A Peierls distortion of the Kondo lattice model on the two-leg ladder at n = 1

Spin-½ electrons move on an infinite one-dimensional lattice with sites A, B, C and D in each cell. Each site i also has a localized spin ½, labelled i′. Each cell's bonds, with the far end's cell offset in brackets, are of two types:
  α (legs): A–C, B–D, C–A(1), D–B(1), with t = 1
  β (rungs): A–B, C–D, with t = 0.5
Each site has three bonds.

  H = −Σ_bonds t T_ij + Σ_sites J_K S_i·S_i′,

with T_ij = Σ_σ (c†_iσ c_jσ + h.c.) and S_i the spin at i. Here J_K = 1. There is n = 1 electron per site, and e is the ground-state energy per site. A static distortion multiplies t by 1 + u on A–C and B–D, and by 1 − u on C–A(1) and D–B(1), at an elastic cost Ku² per site, with |u| ≤ 1. For which K does the minimum of Φ = e(u) + Ku² provably lie at u ≠ 0, and where?

Bounds on e, Φ and |u| are rounded outwards (lower ones down, upper ones up), and the limits on K down. Gaps come from the printed numbers.

Lower bounds come from Anderson's argument. In a symmetry-averaged state equivalent terms have equal means, so one cell of H has the same mean as any cluster operator h with the same total coefficient for each type of term. That mean is at least the lowest level of h over all particle numbers, or the sum of these if several clusters share h. All sites are equivalent. At u ≠ 0 only the symmetries that keep the distortion count, so some types split. The coefficients are optimized on the sites A0 C0 A1 (I) and A0 B0 C0 (II), and then on A0 B0 C0 D0 A1, there with T_ij and S_i·S_j allowed on further pairs, in 12 s a point. Sites are named by position, so B1 is site B of cell 1. Upper bounds are from matrix-product states of bond dimension up to 56. The gap between the two is given relative to the energy 0.670 that the undistorted trial state gains over uncorrelated sites, filled at random so as to minimize just the on-site terms. At u = 0 these have energy −0.750.

At u = 0, with sites numbered from 1 as listed, the coefficients on three sites round to
  h on I = −3(T_12 + T_23)/2 + 2.4 S_2·S_2′.
  h on II = −T_13 − T_12 + 1.6 S_1·S_1′.
With 0, 1, 2, … electrons the lowest levels are about 0.00, −3.20, −4.414, −4.414, −4.414, −3.20, 0.00 on I; 0.00, −2.14, −2.943, −2.943, −2.943, −2.14, 0.00 on II. The proved minima give e ≥ [−4.4140 − 2.9427]/4 ≥ −1.840.

At u = 0.5, the coefficients on three sites round to
  h on I = −1.5 T_12 − T_23 + 2 S_2·S_2′.
  h on II = −1.5 T_13 − T_12 + 2 S_1·S_1′.
The levels are about 0.00, −2.70, −3.745, −3.745, −3.745, −2.70, 0.00 on I; 0.00, −2.70, −3.745, −3.745, −3.745, −2.70, 0.00 on II. The proved minima give e ≥ [−3.7448 − 3.7448]/4 ≥ −1.873.

The table's other lower bounds, including all those on 5 sites, come from separate certificates that are not shown. Unless stated otherwise, what follows uses the better lower bound in each row.
u | lower bound, 3 sites | lower bound, 5 sites | upper bound | gap
0 | −1.840 | −1.587 | −1.420 | 25%
0.1 | −1.852 | −1.590 | – | –
0.2 | −1.841 | −1.601 | −1.459 | 21%
0.3 | −1.841 | −1.621 | −1.506 | 17%
0.4 | −1.852 | −1.651 | −1.567 | 13%
0.5 | −1.873 | −1.694 | −1.635 | 8.8%
0.6 | −1.904 | −1.748 | −1.711 | 5.5%
0.8 | −1.996 | −1.888 | −1.879 | 1.3%
1 | −2.121 | −2.064 | – | –

The lattice distorts if some trial state has Φ below the lower bound at u = 0:
  u = 0.2: −1.459 is too high
  u = 0.3: −1.506 is too high
  u = 0.4: −1.567 is too high
  u = 0.5: (−1.587 + 1.635)/0.5² proves it for K < 0.192
  u = 0.6: (−1.587 + 1.711)/0.6² proves it for K < 0.344
  u = 0.8: (−1.587 + 1.879)/0.8² proves it for K < 0.456
So u ≠ 0 for every K < 0.456. The bound from three sites would reach K < 0.060. If the trial energy at u = 0 were exact, the limit would be 0.975.

A symmetry reverses u, and e is concave in u since H is linear in it. So between grid points e lies above the chords of the lower bounds. At K = 0.37 the best trial state has Φ ≤ −1.879 + 0.37 × 0.8² ≤ −1.642.
range of u | slope of the chord | Φ is at least | verdict
0 to 0.1 | −0.03 | −1.588 | excluded
0.1 to 0.2 | −0.11 | −1.588 | excluded
0.2 to 0.3 | −0.2 | −1.589 | excluded
0.3 to 0.4 | −0.3 | −1.592 | excluded
0.4 to 0.5 | −0.43 | −1.602 | excluded
0.5 to 0.6 | −0.54 | −1.615 | excluded
0.6 to 0.8 | −0.7 | −1.652 | possible
0.8 to 1 | −0.88 | −1.694 | possible
Solving for the crossings, and rounding outwards, leaves 0.73 ≤ |u| ≤ 1.

At K = 0.25, u = 0.8 gives Φ ≤ −1.719, which leaves 0.77 ≤ |u| ≤ 1. At K = 0.7, u = 0.5 gives Φ ≤ −1.460, which leaves |u| ≤ 0.75. At K = 2, u = 0 gives Φ ≤ −1.420, which leaves |u| ≤ 0.33.